The size of the ground state of a double Gaussian well, from energies alone

In the continuum in three dimensions, H = −∇² + V(r) (ħ = 1, mass ½), with V(r) = −15e^(−r²) + 100e^(−4r²). Without its wavefunction, bound the ground state's kinetic energy ⟨T⟩, ⟨r²⟩, ⟨1/r⟩, the probability P of r < 1.5, and the polarizability α, defined by the second-order shift −½αF² under a potential Fz. Each gap is relative to the middle of its interval.

Bounds are rounded outwards (lower ones down, upper ones up), and the least transition energy Δ is rounded down. Gaps and other percentages come from the printed numbers.

Validated node counts give −0.2041723 < E < −0.2041722 for the ground state, and find no p level below the threshold 0. So every dipole transition costs at least Δ = 0.204172. The Thomas–Reiche–Kuhn sum Σ(Eₙ − E)|⟨n|z|0⟩|² = 1 then gives ⟨r²⟩ ≤ 3/Δ ≤ 14.694 and ⟨T⟩ ≥ 3Δ/4 ≥ 0.15312 (Bertlmann–Martin).

For any f, the ground-state energy E(δ) of H + δf is concave in δ, with slope ⟨f⟩ at 0. So ⟨f⟩ lies between (E(δ) − E)/δ and (E − E(−δ))/δ, which need only lower bounds on E(±δ) and the upper bound on E. A numerical wavefunction was used to choose the size of δ, but any δ gives valid bounds.

For f = T, which changes the mass:
δ | E(δ) above | lower | E(−δ) above | upper | gap
0.05 | −0.171901 | 0.645 | −0.240117 | 0.719 | 11%
0.01 | −0.197433 | 0.673 | −0.211059 | 0.689 | 2.3%
0.002 | −0.2028127 | 0.6797 | −0.2055377 | 0.6828 | 0.46%

For f = r², H − δf is unbounded below, which gives no upper bound:
δ | E(δ) above | lower
0.005 | −0.176116 | 5.61
0.001 | −0.198158 | 6.01
0.0002 | −0.2029438 | 6.142

For f = 1/r:
δ | E(δ) above | lower | E(−δ) above | upper | gap
0.05 | −0.1761261 | 0.5609 | −0.2325619 | 0.5678 | 1.2%
0.01 | −0.1985347 | 0.5637 | −0.2098236 | 0.5652 | 0.27%
0.002 | −0.2030437 | 0.56425 | −0.2053015 | 0.56465 | 0.071%

For P, f is 1 inside r = 1.5 and 0 outside:
δ | E(δ) above | lower | E(−δ) above | upper | gap
0.1 | −0.17535 | 0.288 | −0.23496 | 0.308 | 6.7%
0.02 | −0.1982481 | 0.2962 | −0.2101747 | 0.3002 | 1.3%
0.004 | −0.2029812 | 0.29775 | −0.2053665 | 0.29858 | 0.28%

From ⟨T⟩ ≤ 0.6828, Heisenberg's inequality gives ⟨r²⟩ ≥ 2.25/⟨T⟩ ≥ 3.2952, and its Coulomb version gives ⟨1/r⟩ ≤ √⟨T⟩ ≤ 0.82632. The first is exact for a Gaussian and the second for an exponential. At the uncertified true values, ⟨T⟩ ≈ 0.68125, ⟨r²⟩ ≈ 6.1802 and ⟨1/r⟩ ≈ 0.56445, these two inequalities miss by 47% and 46%, while the sum rule misses ⟨r²⟩ by 138% and ⟨T⟩ by 78%.

Altogether 6.142 ≤ ⟨r²⟩ ≤ 14.694. Since α = 2Σ|⟨n|z|0⟩|²/(Eₙ − E), Cauchy–Schwarz with the sum rule gives α ≥ ⟨r²⟩²/4.5 ≥ 8 (Kirkwood), and replacing each denominator by Δ gives α ≤ 2⟨r²⟩/(3Δ) ≤ 48.

The same steps for other parameters, each with its own small δ:
- V = −15e^(−r²) − 30e^(−4r²) has Δ = 12.692 and 9.519 ≤ ⟨T⟩ ≤ 10.29, so 0.2186 ≤ ⟨r²⟩ ≤ 0.2364, which miss the uncertified 0.22721 by 3.8% and 4.0%. Concavity gives ⟨r²⟩ ≥ 0.2266, so 0.0114 ≤ α ≤ 0.0125.
- V = −15e^(−r²) + 20e^(−4r²) has Δ = 2.1222 and 1.591 ≤ ⟨T⟩ ≤ 1.786, so 1.259 ≤ ⟨r²⟩ ≤ 1.414, which miss the uncertified 1.3546 by 7.1% and 4.4%. Concavity gives ⟨r²⟩ ≥ 1.350, so 0.405 ≤ α ≤ 0.445.
- V = −50e^(−r²) − 30e^(−4r²) has Δ = 18.191 and 13.64 ≤ ⟨T⟩ ≤ 13.96, so 0.1611 ≤ ⟨r²⟩ ≤ 0.165, which miss the uncertified 0.16347 by 1.4% and 0.94%. Concavity gives ⟨r²⟩ ≥ 0.1631, so 0.00591 ≤ α ≤ 0.00605.
- V = −50e^(−r²) + 20e^(−4r²) has Δ = 7.6328 and 5.724 ≤ ⟨T⟩ ≤ 5.768, so 0.3900 ≤ ⟨r²⟩ ≤ 0.3931, which miss the uncertified 0.39252 by 0.64% and 0.15%. Concavity gives ⟨r²⟩ ≥ 0.3920, so 0.0341 ≤ α ≤ 0.0344.
- V = −50e^(−r²) + 100e^(−4r²) has Δ = 2.5182 and 1.888 ≤ ⟨T⟩ ≤ 3.642, so 0.6177 ≤ ⟨r²⟩ ≤ 1.192, which miss the uncertified 1.0459 by 41% and 14%. Concavity gives ⟨r²⟩ ≥ 1.045, so 0.242 ≤ α ≤ 0.316.